Rydberg blockade on a 26-site patch of the honeycomb lattice, at detuning Δ = 0

26 atoms sit on a triangular grid of spacing 1 (dots are empty):
   .   .   .   1   2   .   .   .
 .   .   3   4   .   5   6   .   .
   7   8   .   9  10   .  11  12
13   .  14  15   .  16  17   .  18
  19  20   .  21  22   .  23  24
 .   .   .  25   .  26   .   .   .
A radius of 2.3 blockades 104 pairs. No such pair may be doubly excited. In units of half the Rabi frequency, H = −Σ σˣᵢ − Δk on the allowed configurations, where k counts excited atoms and Δ = 0. Bound the lowest energy E₀.

Bounds, including those on Hψ/ψ, ⟨k⟩ and the cliques' levels, are rounded outwards (lower ones down, upper ones up). Widths come from the printed bounds.

Keeping the blockade only inside the cliques {1,2,4,5,9,10}, {3,15}, {6,16}, {7,8,13,14,19,20}, {11,12,17,18,23,24}, {21,22,25,26} enlarges the space, which can only lower the energy. Each clique is then a superatom whose drive grows as √size, with lowest level −√6 > −2.45, −√4 = −2 and −√2 > −1.415, so E₀ ≥ −3×2.45 − 2 − 2×1.415 = −12.18.

Off-diagonal elements are ≤ 0, so E₀ ≥ min Hψ/ψ for any ψ > 0 (Barta). The N(k) configurations with k excitations leave at most F(k) atoms free to be excited. Take ψ = 0.48ᵏ. Then Hψ/ψ (last column) is lowest for an excited set that leaves the most free:
k | N | such a set | its free atoms | F | −k/0.48 − 0.48F ≥
0 | 1 | {} | {1…26} | 26 | −12.48
1 | 26 | {13} | {1…6,9,10,11,12,15,16,17,18,21…26} | 20 | −11.69
2 | 221 | {3,13} | {2,5,6,10,11,12,16,17,18,21…26} | 15 | −11.37
3 | 740 | {1,6,18} | {7,8,13,14,15,19,20,21,22,25,26} | 11 | −11.53
4 | 939 | {1,6,18,26} | {7,8,13,14,15,19,20} | 7 | −11.7
5 | 328 | {1,6,15,18,26} | {7,13,19} | 3 | −11.86
6 | 12 | {1,6,7,15,18,26} | {} | 0 | −12.5
So this ψ gives E₀ ≥ −12.50. From above, ψ = 0.4ᵏ weights the rows by N×0.16ᵏ ≈ 1, 4.16, 5.66, 3.03, 0.615, 0.0344, 0.000201. The unrounded weights give ⟨k⟩ ≥ 1.876, so E₀ ≤ −(2/0.4)⟨k⟩ ≤ −9.38.

Now let ψ be any function of k. Barta gives E₀ ≥ −11.59 if every ratio r(k) = ψ(k+1)/ψ(k) has F(k)r(k) ≤ 11.59 − k/r(k−1). Rounding each down:
  r(0) = 11.59/26 → 0.4457
  r(1) = (11.59 − 1/0.4457)/20 → 0.4673
  r(2) = (11.59 − 2/0.4673)/15 → 0.4873
  r(3) = (11.59 − 3/0.4873)/11 → 0.4939
  r(4) = (11.59 − 4/0.4939)/7 → 0.4987
  r(5) = (11.59 − 5/0.4987)/3 → 0.5213
and finally 11.59 − 6/0.5213 ≈ 0.080 ≥ 0. This is a tridiagonal eigenproblem with squared off-diagonals (k+1)F(k) = 26, 40, 45, 44, 35, 18. Rayleigh's upper bound replaces F(k) by its mean (k+1)N(k+1)/N(k), giving 26, 2²×221/26 ≈ 34.0, 3²×740/221 ≈ 30.1, 4²×939/740 ≈ 20.3, 5²×328/939 ≈ 8.73, 6²×12/328 ≈ 1.32.

Or each excited atom brings its own factor:
atoms | neighbours | factor | true occupation ≈
13, 18, 19, 24 | 13: {7,8,14,19,20} | 0.47 | 0.14
1, 2 | 1: {2,3,4,5,9,10} | 0.58 | 0.11
7, 12 | 7: {3,8,13,14,19,20} | 0.47 | 0.08
25, 26 | 25: {14,15,20,21,22,26} | 0.55 | 0.13
3, 6 | 3: {1,4,7,8,9,14,15} | 0.67 | 0.13
20, 23 | 20: {7,8,13,14,15,19,21,25} | 0.44 | 0.05
4, 5 | 4: {1,2,3,5,8,9,10,14,15} | 0.31 | 0.06
8, 11 | 8: {3,4,7,9,13,14,15,19,20} | 0.28 | 0.04
21, 22 | 21: {9,10,14,15,16,20,22,25,26} | 0.44 | 0.06
14, 17 | 14: {3,4,7,8,9,13,15,19,20,21,25} | 0.27 | 0.02
15, 16 | 15: {3,4,8,9,10,14,16,20,21,22,25} | 0.48 | 0.05
9, 10 | 9: {1…5,8,10,14,15,16,21,22} | 0.27 | 0.03
Of the 2267 configurations, none is worse than the first of these three:
  {6,9,13,23,25} excited, none free: −1/0.67 − 1/0.27 − 1/0.47 − 1/0.44 − 1/0.55 ≥ −11.415
  {6,7,9,23,25} excited, none free: −1/0.67 − 1/0.47 − 1/0.27 − 1/0.44 − 1/0.55 ≥ −11.415
  none excited, all free: −2×0.58 − 2×0.67 − 2×0.31 − 6×0.47 − 2×0.28 − 4×0.27 − 2×0.48 − 4×0.44 − 2×0.55 ≥ −11.400
So E₀ ≥ −11.415, against −12.50 with one factor.

Barta's and Rayleigh's bounds, each optimized separately, with parameters counted after symmetry and widths relative to the 9.6415 that driving provably gains:
  ψ(k), from the two tridiagonal eigenvalues (6 parameters): [−11.5887, −9.4109], 23%
  a factor per excited atom (12 parameters): [−11.3841, −9.6004], 19%
  × a function of k (17 parameters): [−10.5052, −9.6114], 9.3%
  × a factor per free atom (28 parameters, 0.2 s): [−9.8183, −9.6397], 1.9%
  × pair factors at distance 2 in the blockade graph (74 parameters, 0.8 s): [−9.7227, −9.6405], 0.85%
  eigenvector (all 2267 configurations): [−9.6416, −9.6415]

Eigenvectors also give E₀ ≥ −9.1394 at Δ = −0.25 and −10.1847 at 0.25. By concavity in Δ, the ground state's ⟨k⟩ lies between 4(9.6415 − 9.1394) = 2.0084 and 4(10.1847 − 9.6415) = 2.1728.